Casimir bounds for a Heisenberg magnet on an infinite decorated chain of five sites per cell

Site i has spin sᵢ and spin vector Sᵢ (ħ = 1). H is the sum of h over all shifts of the site numbers by multiples of 5. Enclose the ground-state energy per cell, e₀, for
  (a) h = 5S₁·S₃ + 3S₁·S₄ + 3S₂·S₅ + 3S₃·S₅ + 5S₃·S₉ + 4S₄·S₈ + 5S₅·S₈, with spin 1/2 on sites 1, 2 and 4; 5/2 on sites 3 and 5
  (b) h = S₁·S₃ + 2S₁·S₄ + 2S₂·S₅ + S₃·S₅ + S₃·S₉ + S₄·S₈ + 2S₅·S₈, with all spins 1/2
  (c) h = S₁·S₃ + 3S₁·S₄ + 4S₂·S₅ + 4S₃·S₅ + 3S₃·S₉ + S₄·S₈ + 3S₅·S₈, with spin 2 on sites 1, 2 and 4; 3/2 on site 3; 1 on site 5

Bounds are rounded outwards (lower ones down, upper ones up). Percentages come from the rounded numbers as printed.

(a) Giving each term its own lowest eigenvalue, e₀ ≥ −102. Larger blocks can do better, and the addition of angular momenta solves some of them. Translates of a term count as the same term.

If the spins of two groups of sites add up to p ≥ q, the scalar product of their spin vectors is at least −q(p + 1). Allowing stars (a site with some of its neighbours), write h as the sum of the left sides in
  (3/2)S₂·S₅ ≥ −(3/2)·(1/2)·(7/2) = −21/8
  (3/2)S₁·(S₃ + S₄) ≥ −(3/2)·(1/2)·4 = −3
  (1/2)S₈·(S₄ + S₅ + S₆ + S₁₄) ≥ −(1/2)·(5/2)·5 = −25/4
  3S₈·(S₄ + S₅ + S₆ + S₁₀ + S₁₄) ≥ −3·(5/2)·(15/2) = −225/4
  S₉·(S₃ + S₆) ≥ −(1/2)·4 = −2
  (1/2)S₉·(S₃ + S₆ + S₁₃) ≥ −(1/2)·(1/2)·(13/2) = −13/8
  (3/2)S₅·(S₂ + S₈) ≥ −(3/2)·(5/2)·4 = −15
The shared terms add up: 3/2 + 3/2 = 3 for S₂·S₅; 3/2 + 1/2 + 3 = 5 for S₁·S₃; 3/2 + 1 + 1/2 = 3 for S₁·S₄; 1/2 + 3 + 1/2 = 4 for S₄·S₈; 1/2 + 3 + 3/2 = 5 for S₅·S₈; 1/2 + 3 + 1 + 1/2 = 5 for S₃·S₉. So e₀ ≥ −347/4 = −86.75.

For an upper bound, take the state, repeated every five sites, with
  S₁ᶻ = S₄ᶻ = 1/2, S₂ᶻ = −1/2, S₃ᶻ = −5/2, S₅ᶻ = 5/2
A bond between separate factors of the state gives ⟨Sᵢᶻ⟩⟨Sⱼᶻ⟩. This gives ⟨h⟩ = 5·(1/2)·(−5/2) + 3·(1/2)·(1/2) + 3·(−1/2)·(5/2) + 3·(−5/2)·(5/2) + 5·(−5/2)·(1/2) + 4·(1/2)·(−5/2) + 5·(5/2)·(−5/2) = −141/2 = −70.5.

Hence −86.75 ≤ e₀ ≤ −70.5, a gap of 23% of the trial energy's depth below the spectrum's mean (at 0).

(b) Term by term, e₀ ≥ −15/2.

Allowing stars, write h as the sum of the left sides in
  S₁·(S₃ + S₄) ≥ −(1/2)·2 = −1
  S₉·(S₃ + S₆ + S₁₃) ≥ −(1/2)·(5/2) = −5/4
  S₅·(S₂ + S₈) ≥ −1
  S₅·(S₂ + S₃ + S₈) ≥ −5/4
Here 1 + 1 = 2 for S₁·S₄, S₂·S₅, S₅·S₈. So e₀ ≥ −9/2 = −4.5.

For an upper bound, take the state, repeated every five sites, with
  S₂ + S₈ (spin 1) and S₅ coupled to spin 1/2 up, with scalar product −1 and ⟨S₂ᶻ⟩ = ⟨S₈ᶻ⟩ = 1/3, ⟨S₅ᶻ⟩ = −1/6
  the singlet S₁·S₄ = −3/4
In a group of sites at its largest spin p, Sᵢ acts as sᵢ/p times the group's spin, and an inner bond gives sᵢsⱼ. The moments follow from a rule: if spins p and q are coupled to total spin S with Sᶻ = S, the first has the mean z component [S(S+1) + p(p+1) − q(q+1)]/(2S + 2). This gives ⟨h⟩ = 2·(−3/4) + 2·(−1/2) + (1/3)·(−1/6) + 2·(−1/2) = −32/9 ≤ −3.5555.

Hence −4.5 ≤ e₀ ≤ −3.5555, a gap of 27% of the trial energy's depth below the spectrum's mean (at 0).

(c) Term by term, e₀ ≥ −70.

Allowing stars, write h as the sum of the left sides in
  (1/2)S₂·S₅ ≥ −(1/2)·1·3 = −3/2
  (1/2)S₁·(S₃ + S₄) ≥ −(1/2)·2·(9/2) = −9/2
  (1/2)S₈·(S₄ + S₅ + S₆ + S₁₀ + S₁₄) ≥ −(1/2)·(3/2)·9 = −27/4
  2S₉·(S₃ + S₆) ≥ −2·2·(9/2) = −18
  (1/2)S₉·(S₃ + S₆ + S₁₃) ≥ −(1/2)·2·6 = −6
  S₅·(S₂ + S₃) ≥ −1·(9/2) = −9/2
  (5/2)S₅·(S₂ + S₃ + S₈) ≥ −(5/2)·1·6 = −15
Here 1/2 + 1 + 5/2 = 4 for S₂·S₅, S₃·S₅; 1/2 + 1/2 = 1 for S₁·S₃, S₄·S₈; 1/2 + 2 + 1/2 = 3 for S₁·S₄, S₃·S₉; 1/2 + 5/2 = 3 for S₅·S₈. So e₀ ≥ −225/4 = −56.25.

For an upper bound, take the state, repeated every ten sites, with
  S₂ and S₅ coupled to spin 1 up, with scalar product −3 and ⟨S₂ᶻ⟩ = 3/2, ⟨S₅ᶻ⟩ = −1/2
  S₃ + S₆ (spin 7/2) and S₉ coupled to spin 3/2 up, with scalar product −9 and ⟨S₃ᶻ⟩ = 81/70, ⟨S₆ᶻ⟩ = 54/35, ⟨S₉ᶻ⟩ = −6/5
  S₇ and S₁₀ coupled to spin 1 down, with scalar product −3 and ⟨S₇ᶻ⟩ = −3/2, ⟨S₁₀ᶻ⟩ = 1/2
  S₈ + S₁₁ (spin 7/2) and S₁₄ coupled to spin 3/2 down, with scalar product −9 and ⟨S₈ᶻ⟩ = −81/70, ⟨S₁₁ᶻ⟩ = −54/35, ⟨S₁₄ᶻ⟩ = 6/5
Two cells give e₀ ≤ [(−54/35)·(81/70) + 3·(−36/7) + 4·(−3) + 4·(81/70)·(−1/2) + 3·(−27/7) + (6/5)·(−81/70) + 3·(−1/2)·(−81/70) + (54/35)·(−81/70) + 3·(−36/7) + 4·(−3) + 4·(−81/70)·(1/2) + 3·(−27/7) + (−6/5)·(81/70) + 3·(1/2)·(81/70)]/2 ≤ −42.7524.

Hence −56.25 ≤ e₀ ≤ −42.7524, a gap of 32% of the trial energy's depth below the spectrum's mean (at 0).